Weighted clusters for the spin-1/2 J–Q model on a bond-depleted face-centred cubic lattice, J = (1, 0.5, 1), Q = 2

Spins 1/2 sit on an infinite face-centred cubic lattice with 1/6 of its bonds removed. Its 3D cell has four sites (A1 to A4), and A2(−1,0,0) is A2 shifted by (−1,0,0) cells. Each cell's 20 bonds form three symmetry classes:
class 1, J₁ = 1: A1–A2, A1–A2(−1,0,0), A1–A2(0,1,0), A1–A2(−1,1,0), A3–A4, A3–A4(1,0,0), A3–A4(0,−1,0), A3–A4(1,−1,0) (making sheets)
class 2, J₂ = 0.5: A1–A3, A1–A3(−1,1,0), A2–A4(1,0,1), A2–A4(0,−1,1) (making chains)
class 3, J₃ = 1: A1–A1(1,0,0), A1–A1(0,1,0), A2–A2(1,0,0), A2–A2(0,1,0), A3–A3(1,0,0), A3–A3(0,1,0), A4–A4(1,0,0), A4–A4(0,1,0) (making sheets)
H = Σ J Sᵢ·Sⱼ − Q Σ R counts each bond once, with Q = 2 and ħ = 1. Each cell has a term R on the rings A1–A1(0,1,0)–A3(0,1,0)–A3(−1,1,0), A1–A1(1,0,0)–A3(0,1,0)–A3, A2–A2(0,1,0)–A4(0,0,1)–A4(1,0,1) and A2–A2(1,0,0)–A4(1,−1,1)–A4(1,0,1). On a ring 1–2–3–4, R = Π₁₂Π₃₄ + Π₁₄Π₂₃, with the singlet projector Πᵢⱼ = 1/4 − Sᵢ·Sⱼ. Bound the ground-state energy per site, e.

Bounds are rounded outwards (lower ones down, upper ones up). Unless stated otherwise, gaps and percentages come from the printed numbers.

Let c₁, c₂, c₃ be the means of ⟨S·S⟩ over each class and r that of ⟨R⟩ over the rings. Then e = 2c₁ + 0.5 c₂ + 2c₃ − 2r. One bond has S·S = −3/4, 1/4 at total spin 0, 1, with levels −0.75, 0.25 in classes 1 and 3; −0.375, 0.125 in class 2. R lies between 0 and 3/2. Term by term, e ≥ −4 × 0.75 − 0.375 − 3 = −6.3750.

Any state bounds e from above. These repeat a unit along the given cell vectors, perhaps with commuting or disjoint gates on top, so that interval arithmetic can evaluate them on the infinite lattice.
optimized unit | repeated by | e ≤
eight unentangled spins | (1,1,0) (1,−1,0) (0,0,1) | −1.625 + 10⁻⁶
one 16-site cluster | (2,0,0) (1,0,−1) (0,2,0) | −1.8545
one 16-site cluster joined by four 4-site gates | (2,0,0) (1,0,−1) (0,2,0) | −1.9753

For Anderson's cluster bound, spread one cell's total couplings, 8 for c₁, 2 for c₂, 8 for c₃ and −8 for r, over the matching terms in a cluster, to make an operator W. Averaged over its symmetry copies, ⟨W⟩ = 4e in the ground state, so e ≥ λ/4 for its lowest eigenvalue λ. The weights can be tuned, and other terms added with weights that cancel over equivalent places, since neither changes that average. These are five of 38 clusters tried with tuned weights, each the best trade-off of bound and simplicity in its size range, except IV, picked as a weaker contrast:
I, a square with four of its 25 neighbours: A1, A3, A3(−1,0,0), A3(−1,1,0), A4, A3(0,1,0), A1(−1,0,0), A1(0,−1,0)
II, A1 with six of its ten neighbours and three further sites: A1, A3, A3(−1,1,0), A4, A3(−1,0,0), A3(0,1,0), A1(1,0,0), A1(−1,0,0), A1(0,1,0), A1(0,−1,0)
III, A1 with its ten neighbours and two further sites: A1, A2(−1,0,0), A2(0,1,0), A2, A2(−1,1,0), A3, A3(−1,1,0), A3(−1,0,0), A3(0,1,0), A1(1,0,0), A1(−1,0,0), A1(0,1,0), A1(0,−1,0)
IV, a square with eight of its 24 neighbours and one further site: A1, A2, A1(1,−1,0), A3, A4(1,0,0), A4(0,−1,0), A2(0,0,−1), A1(1,0,0), A1(0,−1,0), A3(1,0,0), A3(−1,0,0), A3(0,1,0), A3(0,−1,0)
V, A1 with its ten neighbours and five further sites: A1, A2(−1,0,0), A2(0,1,0), A4(0,0,1), A2, A2(−1,1,0), A3, A3(−1,1,0), A1(1,0,0), A1(−1,0,0), A1(0,1,0), A1(0,−1,0), A3(−1,0,0), A3(0,1,0), A1(1,−1,0), A1(−1,1,0)

The table has certified lower bounds on e, with the number of free weights in brackets. The gap is from a row's best bound to the best trial state's energy, relative to 1.7253, that state's depth below the infinite-temperature energy −0.25.
cluster | sites | bonds by class | equal weights | tuned weights | added pair terms | added four-site terms | gap | seconds
I | 8 | 4+4+6 | −3.0124 | −2.9151 (5) | −2.8562 (8) | −2.8377 (26) | 50% | 0.2
II | 10 | 4+6+8 | −2.6761 | −2.5845 (3) | −2.5654 (6) | −2.5574 (22) | 34% | 0.7
III | 13 | 12+6+12 | −2.6477 | −2.3909 (6) | −2.3650 (14) | not run | 23% | 2
IV | 13 | 10+8+8 | −2.7834 | −2.4353 (6) | −2.4159 (15) | not run | 26% | 2
V | 16 | 14+10+16 | −2.6752 | −2.3798 (10) | −2.3602 (26) | not run | 22% | 35
On V, tuned weights close 42% of the gap from −2.6752 and added pair terms 2.8%.

Number the sites of III from 1 to 13. Each row's terms share its weight evenly.
for | terms | equal weight | mean in a ground state of that W | tuned weight
c₁ | 1–2, 1–3 | 4/3 | 0.010 | 2.52
c₁ | 1–4, 1–5 | 4/3 | −0.013 | 2.48
c₁ | 2–11, 2–13, 3–10, 3–12 | 8/3 | −0.047 | 1.51
c₁ | 4–10, 4–13, 5–11, 5–12 | 8/3 | 0.003 | 1.49
c₂ | 1–6, 1–7 | 2/3 | −0.357 | 7.34
c₂ | 8–11, 8–13, 9–10, 9–12 | 4/3 | −0.385 | −5.34
c₃ | 1–10, 1–11, 1–12, 1–13 | 8/3 | −0.262 | 12.2
c₃ | 2–4, 2–5, 3–4, 3–5 | 8/3 | −0.487 | 0.27
c₃ | 6–8, 6–9, 7–8, 7–9 | 8/3 | −0.317 | −4.47
r | 1–10–9–6, 1–12–9–7, 11–1–7–8, 13–1–6–8 | −8 | 0.860 | −8
Equal weights let c₃ be −0.487 on 2–4 but −0.262 on the equivalent 1–10. Tuning gives these two terms the weights 0.068 and 3.1, and both means become −0.266 in a mixture of the tuned W's lowest states. For total Sᶻ = 1/2, 3/2, 5/2, 7/2, 9/2, W's lowest levels are −9.5640, −9.5640, −9.5640, −9.5262, −9.3872, and no other sector goes below the least of them. With these rounded weights, interval Cholesky factorization proves W ≥ −9.5641, so e ≥ −2.3911. The table's −2.3909 comes from a separate certificate, with the weights tuned to seven decimals.

That optimum still tells apart operators that the lattice makes equivalent. Added terms equalize the sets (a), (b) and (c) in turn, each the best of up to four tried, using three of the eight further free weights.
set | added terms | mean just before its turn | weight
(a) | S·S on 1–8, 1–9 | 0.206 | −5.22
(a) | S·S on 6–10, 6–13, 7–11, 7–12 | 0.231 | 5.22
(b) | S·S on 2–6, 2–7, 3–6, 3–7 | 0.039 | 0.78
(b) | S·S on 4–8, 4–9, 5–8, 5–9 | −0.019 | −0.78
(c) | S·S on 2–8, 3–9 | −0.023 | −0.7
(c) | S·S on 4–6, 5–7 | 0.061 | 0.7
The ten earlier weights are now 3.15, 3.06, 0.93, 0.86, 7.87, −5.87, 13.3, 0.24, −5.54, −8. With this rounding, W ≥ −9.4878, so e ≥ −2.3720, a gain of 0.0191. With unrounded weights, the three steps bring 45%, 11% and 44% of the gain. The table's −2.3650 comes from a separate certificate, with all 14 free weights tuned to seven decimals.

The best lower bound is the table's entry for V with added pair terms, whose certificate isn't printed. So −2.3602 ≤ e ≤ −1.9753, which is 0.3503 to 0.7352 below the unentangled state's −1.625. Diagonalizing 20 sites with periods (2,−1,0) (1,2,0) (1,0,1) gives an uncertified −1.4933, which the upper bound rules out for the infinite lattice.
uncertified mean | optimum of cluster V | best trial state | difference × coefficient in e
c₁ | −0.0182 | −0.0029 | 0.0306
c₂ | −0.3663 | −0.3212 | 0.0226
c₃ | −0.2816 | −0.2668 | 0.0296
r | 0.7887 | 0.6376 | 0.3022
The last column adds up to 0.3850, which differs from cluster V's gap of 0.3849 owing to rounding.

Retuning cluster III, without added terms, at other values of Q gives these bounds, beside its uncertified means:
Q | e ≥ | c₁ | c₂ | c₃ | r
0.5 | −1.2286 | −0.03 | −0.32 | −0.32 | 0.72
1 | −1.6008 | −0.03 | −0.35 | −0.30 | 0.77
1.5 | −1.9908 | −0.03 | −0.37 | −0.28 | 0.79
2.5 | −2.7972 | −0.03 | −0.39 | −0.25 | 0.82
3 | −3.2075 | −0.02 | −0.40 | −0.24 | 0.82
4 | −4.0355 | −0.02 | −0.40 | −0.23 | 0.83
Used as a trial state at another Q, the original ground state has energy e + (−r)(Q − 2), which can't be below that row's bound. Since e ≤ −1.9753, Q = 4 gives r ≤ (−4.0355 + 1.9753)/(−2) ≤ 1.031 and Q = 0.5 gives r ≥ (−1.2286 + 1.9753)/1.5 ≥ 0.497.